Weighted Anderson clusters for the spin-½ Heisenberg cross-coupled ladder

Each cell n ∈ ℤ has spins aₙ and bₙ of length ½ (ħ = 1), and

H = Σₙ [aₙ·aₙ₊₁ + bₙ·bₙ₊₁ + aₙ·bₙ + 0.5 (aₙ·bₙ₊₁ + bₙ·aₙ₊₁)].

Bound the ground-state energy per cell, e, by sharing each coupling among its copies in a finite cluster, equally and then optimally.

Gaps come from the printed, rounded bounds.

If the translates of K add up to H, then e is at least K's lowest level. All bounds are verified and rounded outwards. On the consecutive sites a₁, b₁, a₂, b₂ (written a₁…b₂), equal shares give

K = a₁·a₂ + b₁·b₂ + (1/2) (a₁·b₁ + a₂·b₂ + a₁·b₂ + b₁·a₂).

For total spin 0, with a₁ + b₁ of length 0 or 1, the matrix is [[−3/4, −√3/4], [−√3/4, −5/4]]. The sectors of K begin at −1.5 for total spin 0 (2 multiplets), −0.5 for 1 (3) and 1 for 2 (1). So e ≥ −1.5.

On a₁…b₃, equal shares give

K = (1/2) (a₁·a₂ + a₂·a₃ + b₁·b₂ + b₂·b₃) + (1/3) (a₁·b₁ + a₂·b₂ + a₃·b₃) + (1/4) (a₁·b₂ + a₂·b₃ + b₁·a₂ + b₂·a₃).

The sectors of K begin at −1.1182 for total spin 0 (5 multiplets), −0.979 for 1 (9), −0.154 for 2 (5) and 1 for 3 (1). The lowest is a root of 144λ³ + 240λ² + 91λ + 3. So e ≥ −1.119.

The lowest multiplet has ⟨a₁·b₁⟩ = −0.44, ⟨a₂·b₂⟩ = −0.17 and ⟨a₃·b₃⟩ = −0.44. To first order, moving part of a positive coupling to a copy with a higher mean raises the level. Optimizing and rounding gives

K = 0.5 a₁·a₂ + 0.5 a₂·a₃ + 0.5 b₁·b₂ + 0.5 b₂·b₃ + 0.1 a₁·b₁ + 0.8 a₂·b₂ + 0.1 a₃·b₃ + 0.25 a₁·b₂ + 0.25 a₂·b₃ + 0.25 b₁·a₂ + 0.25 b₂·a₃.

The sectors of K begin at −1.017 for total spin 0, −1.028 for 1, −0.578 for 2 and 1 for 3. So e ≥ −1.028. This cluster's −1.023 in the table below uses the shares before rounding.

Matrix-product states of bond dimension χ give e ≤ −0.801 (χ = 2), −0.936 (χ = 4), −0.9497 (χ = 8), −0.9520 (χ = 16) and −0.9522 (χ = 32 to 48). For 12 of the 21 clusters tried, picked by their results, the table has the lower bound with equal shares, that level's total spin, and the bound with optimized shares. A gap is the distance to −0.9522 as a fraction of |e| ≈ 0.9522.

cluster | spins | states | equal shares | total spin | gap | optimized | gap | time
a₁…b₂ | 4 | 16 | −1.5 | 0 | 58% | −1.5 | 58% | 0.01 s
a₁…a₃ | 5 | 32 | −1.259 | ½ | 32% | −1.25 | 31% | 0.02 s
a₁…b₃ | 6 | 64 | −1.119 | 0 | 18% | −1.023 | 7.4% | 0.02 s
a₁…a₄ | 7 | 128 | −1.070 | ½ | 12% | −1.022 | 7.3% | 0.03 s
b₁…a₅ | 8 | 256 | −1.100 | 0 | 16% | −1.021 | 7.2% | 0.1 s
a₁…a₅ | 9 | 512 | −1.049 | ½ | 10% | −0.993 | 4.3% | 0.2 s
a₁…b₅ | 10 | 1024 | −1.044 | 0 | 9.6% | −0.971 | 2.0% | 0.4 s
a₁…a₆ | 11 | 2048 | −1.018 | ½ | 6.9% | −0.969 | 1.8% | 0.7 s
a₁…b₆ | 12 | 4096 | −1.033 | 0 | 8.5% | −0.969 | 1.8% | 7 s
a₁…a₇ | 13 | 8192 | −1.008 | ½ | 5.9% | −0.9623 | 1.1% | 6 s
a₁…b₇ | 14 | 16384 | −1.015 | 0 | 6.6% | −0.9580 | 0.61% | 15 s
b₁…a₈ | 14 | 16384 | −0.980 | 1 | 2.9% | −0.9579 | 0.60% | 8 s

So −0.9579 ≤ e ≤ −0.9522. The lower bound comes from the row b₁…a₈, by a separate certificate that is not printed. Optimized, a₁…b₅ already beats the −0.980 of 14 spins with equal shares. On a₁…a₆ optimizing gains 0.049. With the rest kept equal, reweighting aₙ·aₙ₊₁, bₙ·bₙ₊₁ and aₙ·bₙ alone recovers 91% of the unrounded gain; aₙ·bₙ₊₁ and bₙ·aₙ₊₁ alone, 25% (separate gains need not add up).

On b₁…a₈, the rounded shares below, listed from left to right, prove e ≥ −0.9601. This cluster's −0.9579 in the table above uses the shares before rounding. At the optimum, some state of the lowest level gives all copies of a term one mean. The means are uncertified.

term | copies' means at equal shares | new shares | common mean at the optimum | trial state
aₙ·aₙ₊₁ | −0.53, −0.32, −0.40, −0.39, −0.35, −0.50 | 0.08, 0.19, 0.25, 0.24, 0.17, 0.07 | −0.376 | −0.355
bₙ·bₙ₊₁ | −0.50, −0.35, −0.39, −0.40, −0.32, −0.53 | 0.07, 0.17, 0.24, 0.25, 0.19, 0.08 | −0.376 | −0.355
aₙ·bₙ | −0.29, −0.29, −0.34, −0.34, −0.29, −0.29 | 0.07, 0.17, 0.26, 0.26, 0.17, 0.07 | −0.378 | −0.433
aₙ·bₙ₊₁ | 0.18, 0.11, 0.18, 0.11, 0.18 | 0.08, 0.1, 0.14, 0.1, 0.08 | 0.174 | 0.190
bₙ·aₙ₊₁ | 0.14, 0.14, 0.17, 0.16, 0.17, 0.14, 0.14 | 0.04, 0.05, 0.11, 0.1, 0.11, 0.05, 0.04 | 0.171 | 0.190

Periodic rings have the uncertified energies per cell −0.9682 for 6 cells (below [−0.9579, −0.9522]), −0.9476 for 7 (above) and −0.9566 for 8 (inside).

With coupling J on aₙ·bₙ₊₁ and bₙ·aₙ₊₁, the cluster a₁…b₃ has these rounded best shares. The upper bounds use χ ≤ 16.

J | equal-share bound | shares of aₙ·aₙ₊₁ | bₙ·bₙ₊₁ | aₙ·bₙ | aₙ·bₙ₊₁ | bₙ·aₙ₊₁ | e ≥ | e ≤
0.25 | −1.220 | 0.5, 0.5 | 0.5, 0.5 | 0, 1, 0 | 0.125, 0.125 | 0.125, 0.125 | −1.125 | −1.051
0.75 | −1.083 | 0.5, 0.5 | 0.5, 0.5 | 0.378, 0.244, 0.378 | 0.375, 0.375 | 0.375, 0.375 | −1.082 | −0.989
1 | −1.25 | 0.5, 0.5 | 0.5, 0.5 | 1/3, 1/3, 1/3 | 0.5, 0.5 | 0.5, 0.5 | −1.25 | −1.151
1.5 | −1.668 | 0.5, 0.5 | 0.5, 0.5 | 0.54, −0.08, 0.54 | 0.75, 0.75 | 0.75, 0.75 | −1.662 | −1.529